A ground-state bootstrap for a spin-½ chain with XIX, XXZ and Z terms

Each site n ∈ ℤ has a spin ½, with Pauli matrices Xₙ, Yₙ, Zₙ, and

H = Σₙ [XₙXₙ₊₂ − 0.5 XₙXₙ₊₁Zₙ₊₂ + Zₙ].

Without a trial state, bound ⟨YₙYₙ₊₂⟩ and the energy per site, e, in every translation-invariant ground state.

Bounds are rounded outwards (lower ones down, upper ones up). Widths and percentages come from the printed bounds.

A ground state is stationary and no local operator A can lower its energy, so ⟨[H, A]⟩ = 0 and ⟨A†[H, A]⟩ ≥ 0. Here

[H, Xₙ] = 2i(Yₙ − 0.5Xₙ₋₂Xₙ₋₁Yₙ),
[H, Yₙ] = 2i(−Xₙ + Xₙ₋₂Zₙ + ZₙXₙ₊₂ + 0.5Xₙ₋₂Xₙ₋₁Xₙ − 0.5Xₙ₋₁ZₙZₙ₊₁ − 0.5ZₙXₙ₊₁Zₙ₊₂),
[H, Zₙ] = 2i(−Xₙ₋₂Yₙ − YₙXₙ₊₂ + 0.5Xₙ₋₁YₙZₙ₊₁ + 0.5YₙXₙ₊₁Zₙ₊₂).

A semidefinite program over locally translation-invariant density matrices on four spins gives only ⟨YₙYₙ₊₂⟩ ≥ −1. Each line adds one equation, or the real part of one inequality, rescaled and with its strings translated to the origin. It was picked for its gain and brevity, from up to 12 violated ones tried at that step. Its value at the previous optimum and the program's new bound follow. Any last steps that gained almost nothing are left out.
- A = 2X₁ − iY₁: ⟨10Z₁ − 4X₁X₂ + 4X₁X₃ − 7X₁X₂Z₃⟩ ≤ −8 (was 0.00), and now ⟨YₙYₙ₊₂⟩ ≥ −0.599.
- A = Y₁X₂: ⟨2X₁X₂ − 2Y₁Y₂ + Z₁Z₃ − 2Z₁X₂X₃ − 2X₁Z₃X₄ − X₁X₂X₃X₄⟩ = 0 (was 1.09), and now ⟨YₙYₙ₊₂⟩ ≥ −0.548.
- A = 2X₁X₂ − iX₁Y₂ − iY₁X₂: ⟨16Z₁ − 4X₁X₂ + 8Z₁Z₂ + 4X₁X₃ − 7X₁X₂Z₃ + Y₁Y₂Z₃ − X₁X₂Z₄ − 2X₁X₂Z₃Z₄⟩ ≤ −8 (was −7.43), and now ⟨YₙYₙ₊₂⟩ ≥ −0.539.
- A = X₁Y₂: ⟨2X₁X₂ − 2Y₁Y₂ + Z₁Z₂ − X₁X₃ − 2X₁X₂Z₃ − 2X₁Z₂X₄ + X₁X₂Y₃Y₄ + X₁Z₂X₃Z₄⟩ = 0 (was −0.32), and now ⟨YₙYₙ₊₂⟩ ≥ −0.530.

Starting afresh from ⟨YₙYₙ₊₂⟩ ≤ 1:
- A = 2X₁ − iY₁: ⟨10Z₁ − 4X₁X₂ + 4X₁X₃ − 7X₁X₂Z₃⟩ ≤ −8 (was 0.00), and now ⟨YₙYₙ₊₂⟩ ≤ 0.908.
- A = Y₁X₂: ⟨2X₁X₂ − 2Y₁Y₂ + Z₁Z₃ − 2Z₁X₂X₃ − 2X₁Z₃X₄ − X₁X₂X₃X₄⟩ = 0 (was −0.60), and now ⟨YₙYₙ₊₂⟩ ≤ 0.903.

Starting afresh from e ≤ 1.487:
- A = Y₁X₂ − iY₁Y₂: ⟨4Z₁ + 2Z₁Z₂ + 6X₁X₃ − 2X₁X₂Z₃ + 2X₁Z₂X₃ + 2X₁X₃Z₄ − X₁X₂Z₃Z₄⟩ ≤ −2 (was 10.19), and now e ≤ 0.286.
- A = X₁ − 2iY₁ + iY₁Z₂: ⟨4Z₁ − 4Z₁Z₂ + 12X₁X₃ − 8X₁X₂Z₃ − 4X₁Z₂X₃ + X₁X₂Z₄ − 4X₁X₃Z₄ + 2X₁X₂Z₃Z₄⟩ ≤ −4 (was 9.19), and now e ≤ 0.036.
- A = 3X₁ − iY₁: ⟨10Z₁ − 3X₁X₂ + 2X₁X₃ − 6X₁X₂Z₃⟩ ≤ −6 (was 5.06), and now e ≤ −0.472.

The state may be averaged over complex conjugation and over the Pauli strings that commute with H, which settles many equations. With the remaining ones that fit the window (for single strings A within it), and the inequalities of all A on k adjacent spins, the bounds are as follows. Widths are those of e, relative to the estimate |e| ≈ 1.32104 from the trial state below.

spins | k | equations | ⟨YₙYₙ₊₂⟩ | e | width / |e| | time
3 | 1 | 0 | −1 to 1 | −1.501 to −0.717 | 59% | 0.08 s
4 | 2 | 2 | −0.374 to 0.841 | −1.434 to −0.960 | 36% | 0.1 s
5 | 3 | 10 | 0.018 to 0.399 | −1.366 to −1.112 | 19% | 0.8 s
6 | 3 | 44 | 0.035 to 0.382 | −1.3608 to −1.118 | 18% | 9 s

A matrix-product state of bond dimension 32 has ⟨YₙYₙ₊₂⟩ = 0.2189 and proves e ≤ −1.32104. On six spins:

conditions | ⟨YₙYₙ₊₂⟩
equations only | −1 to 0.794
equations, k = 1 | −0.205 to 0.515
equations, k = 2 | −0.083 to 0.500
equations, k = 3 | 0.035 to 0.382
e ≤ −1.32104 only | 0.066 to 0.407
equations, k = 3, e ≤ −1.32104 | 0.094 to 0.361

On six spins positivity alone gives e ≥ −1.3611, and commutators raise that to −1.3608, closing about 0.7% of its gap to −1.32104. Without a trial state, the best bounds are 0.035 ≤ ⟨YₙYₙ₊₂⟩ ≤ 0.382 and −1.3608 ≤ e ≤ −1.118. They come from the first table's row for six spins. The programs' certificates are not printed.